Relaxation of a shock in a biased exclusion process with up to 2 particles a site

A particle hops from a site with a to a neighbour with b at rate u(a)v(b) times 25/26 to the right and 1/26 to the left, where u(1…2) = 3, 4 and v(0…1) = 4, 3. Detailed balance makes minus the generator similar to a symmetric H = Σhᵢ on the infinite chain. Bound Δ, the infimum of its positive spectrum over finite changes to the empty chain, the full chain and the kink that is empty on the left and full on the right.

All bounds are rounded outwards (lower ones down, upper ones up). The percentage width comes from the printed bounds, as does the percentage after “at least”, which is rounded down.

By occupations, minus the generator has these nonzero blocks on one bond:
01 10 (and 1 more with this spectrum): [[6,−6], [−150,150]]/13, eigenvalues 0, 12
02 11 20: [[16,−16,0], [−225,234,−9], [0,−400,400]]/26, characteristic polynomial x(169x² − 4225x + 24136), eigenvalues 0, 8.83, 16.2
The largest eigenvalue of any block is at most 81/5. The slowest blocks on two bonds are
001 010 100 (and 1 more with this spectrum): [[6,−6,0], [−150,156,−6], [0,−150,150]]/13, eigenvalues 0, 126/13, 186/13
002 011 020 101 110 200 (and 1 more with this spectrum): [[16,−16,0,0,0,0], [−225,246,−9,−12,0,0], [0,−400,416,0,−16,0], [0,−300,0,312,−12,0], [0,0,−225,−300,534,−9], [0,0,0,0,−400,400]]/26, eigenvalues 0, 7.87, 12.7, 14.4, 16.3, …
012 021 102 111 120 201 210: [[24,−12,−12,0,0,0,0], [−300,316,0,−16,0,0,0], [−300,0,316,−16,0,0,0], [0,−225,−225,468,−9,−9,0], [0,0,0,−400,412,0,−12], [0,0,0,−400,0,412,−12], [0,0,0,0,−300,−300,600]]/26, eigenvalues 0, 10.9, 158/13, 14.0, 206/13, …

Upper bounds. A lone particle or hole has the band w(1 − (5/13)cos k), with w = 12, so Δ ≤ 96/13. A kink's sector has exactly one zero mode, so by min–max the second level of any truncation is at least Δ. The configurations …0022…, …001122…, …0010122…, …002022…, …0012122… give [[16,−16,0,0,0], [−225,258,−12,−9,−12], [0,−300,336,0,0], [0,−400,0,432,0], [0,−300,0,0,336]]/26, whose lowest level is about 0.00812 and whose second is at most 7.92. A droplet, a few particles in the empty chain or holes in the full one, has no zero mode, so its first level counts. It is taken up to translation, at k = 0. Keeping more and more configurations, and leaving out sectors that repeat a last bound:
sector of | configurations kept | Δ ≤ | seconds, including any abandoned larger truncations
…0022… | 5, 19, 147 | 7.92, 6.91, 6.8035 | 0.8
…00122… | 6, 22, 164 | 10.3, 8.35, 7.68 | 0.7
…00200… | 3, 5, 9, 15, 31 | 12.7, 12.6, 12.6, 12.6, 12.6 | 0.04
…002100… | 8, 19, 53, 134, 526 | 14.4, 14.4, 14.4, 14.4, 14.4 | 1

Lower bounds. Let εₘ be the least nonzero level of m consecutive terms with open ends. Terms more than 1 apart commute, so their products are ≥ 0, and ‖h‖ ≤ 81/5. Squaring the block and adding its translates, as Knabe did, then gives Δ ≥ (mεₘ − 81/5)/(m − 1). Gosset and Mozgunov's weights j(m + 1 − j) on the terms give (28/27)(ε₆ − 243/140) at m = 6. More flexibly, a semidefinite program makes Σᵢⱼhᵢhⱼ/(m − |i − j|) − γΣhᵢ/m + Y⊗1 − 1⊗Y ≥ 0 on the block, where Y acts on the excited states of m − 1 terms, within each class of strings that they connect. Over all translates Y cancels and only distant products are missing, so H² ≥ γH and Δ ≥ γ.
m | largest matrix | εₘ ≥ | particles in it | Knabe | Gosset–Mozgunov | unknowns in Y | γ | seconds
2 | 7 | 7.872 | 2 | none | none | 5 | 6.752 | 0.03
3 | 19 | 7.224 | 4 | 2.736 | 3.28 | 57 | 6.784 | 0.07
4 | 51 | 7.058 | 4 | 4.01 | 4.54 | 513 | 6.8008 | 0.3
5 | 141 | 6.922 | 6 | 4.6025 | 5.03 | 4355 | 6.8014 | 21
6 | 393 | 6.879 | 6 | 5.0148 | 5.33 | – | not run | 0.4

What mattered at m = 4. Each version of that inequality is limited by a worst block state (uncertified), whose products at distance 0, 1, … add up to about the best γ, in units of its energy. With Y = 0 it has 9, 41, 41, 9% of its energy on successive terms (averaged over degenerate states), whereas Y forces equal shares.
version | % of its energy in the leading parts of h, by particles n on the bond | products by distance | γ
Y = 0 | n = 2: 60, n = 1: 20, n = 3: 20 | 10.098, −4.015, 0.008, 0.0001 | 6.09
no products beyond distance 1 | n = 2: 54, n = 1: 23, n = 3: 23 | 10.283, −3.510 | 6.772
full | n = 2: 54, n = 1: 23, n = 3: 23 | 10.293, −3.499, 0.006, 0.0001 | 6.8008

So 6.8014 ≤ Δ ≤ 6.8035, a width of 0.031% of the upper bound. The sector of …0022… therefore has a level at least 7.8% below the lone particle's and hole's bands.